Three proposed lower bounds for one electron and charges 2 and 3/4 at R = 0.9

In atomic units and in the continuum, h = −∇²/2 − 2/r₁ − 3/(4r₂), with the centres fixed 0.9 apart. E is its lowest level.
Test these claims.
(a) The 1s orbital of the first centre is that atom's exact ground state, so perturbing it to first order gives E ≥ −2 − (3/4)·(1 − 2.8·e^(−3.6))/0.9.
(b) The first atom has at least −2, and by Newton's theorem its cloud feels at most (3/4)/0.9 from the other centre, so E ≥ −2 − (3/4)/0.9.
(c) exp(−2r₁ − 3r₂/4) has the local energy −73/32 − (3/2)·cos θ, with θ the angle at the electron. Where r₁ = r₂ = 0.9, θ = 60°, and the electron is mostly closer, so E ≥ −73/32 − 3/4.

Final and intermediate bounds are rounded outwards (lower ones down, upper ones up) unless marked otherwise, with their coefficients and those of P rounded in the safe direction. The gap comes from the printed bounds.

1. A bound that holds. Put ξ = (r₁ + r₂)/0.9, η = (r₂ − r₁)/0.9, x = (1 − η)/2 and ψ = (ξ + c)^σ·e^(βη − pξ)P(x), with σ = 2.475/(2p) − 1. Then hψ/ψ + 2p²/0.9² = (GP/P − f)/(2r₁r₂), where y = 1/(ξ + c),
f = σ[2pc + σ + 1 − 2(p(c² − 1) + cσ)y + (σ − 1)(c² − 1)y²] and GP = x(1 − x)(4(p² − β²)P + 4βP′ − P″) + (1 − 2x)((2β − 1.125)P − P′).
By Barta's inequality, P > 0 and GP ≥ P·max f prove that h is at least −2p²/R², with R the distance between the centres. P comes from the power series, and a polynomial is nonnegative on [0, 1] if its coefficients' running sums are.
At p = 1.08, σ = 2.475/2.16 − 1 ≈ 0.14583, and c = 0.9 gives f ≤ 0.451 + 0.022y + 0.024y² ≤ 0.470 for 0 < y ≤ 1/1.9.
With β = 0.5, P = 1 − 0.6x + 0.46x² − 0.06x³ + 0.07x⁴ has GP − 0.470P = 0.005 + 0.0326x + 0.05134x² − 0.003764x³ + 0.357238x⁴ − 0.065972x⁵ − 0.256592x⁶, with running sums 0.005, 0.0376, 0.08894, 0.085176, 0.442414, 0.376442, 0.11985.
So E ≥ −2·1.08²/0.9² = −2.88.

2. A trial state. Take e^(−ξ)Y with Y = 1 + 0.7η + 0.3η². The volume element is (ξ² − η²)dξ dη. So for charges Z₁ and Z₂ and a decay rate w in ξ, ⟨h⟩ = 2⟨w²(ξ² − 1) + (1 − η²)Y′²/Y² − R(Z₁ + Z₂)ξ − R(Z₁ − Z₂)η⟩/(R²⟨ξ² − η²⟩), with separate averages over ξ and η. The weight e^(−2ξ) on ξ > 1 gives ⟨ξ⟩ = 3/2 and ⟨ξ²⟩ = 5/2. Also
Y² = 1 + 1.4η + 1.09η² + 0.42η³ + 0.09η⁴ and (1 − η²)Y′² = 0.49 + 0.84η − 0.13η² − 0.84η³ − 0.36η⁴.
The weight Y² has mean 518/375 on |η| < 1, and gives ⟨η⟩ = 59/148, ⟨η²⟩ = 1481/3626 and ⟨(1 − η²)Y′²/Y²⟩ = 281/1036. So
⟨h⟩ ≈ 2(1²·1.5 + 0.271236 − 2.475·1.5 − 1.125·0.398649)/(0.9²(2.5 − 0.408439)), and ⟨h⟩ ≤ −2.8211.

3. The claims.
(a) comes to −2.7696 (rounded down), and is false: the trial state lies at least 0.0515 below it. E is concave in the second charge, so its tangent is an upper bound.
(b) comes to about −2.8333, which the bounds here don't decide. The argument fails. Newton's theorem needs a spherical cloud, and the electron can move towards the other centre.
(c) comes to −3.0312 (rounded up). That's true, as E ≥ −2.88, but the argument fails. Barta's bound needs the least local energy anywhere, however unlikely the place. On the axis beyond either centre θ = 0, which gives −121/32.

Result: −2.88 ≤ E ≤ −2.8211. The gap is 2.1% of the trial state's total binding, 2.8211.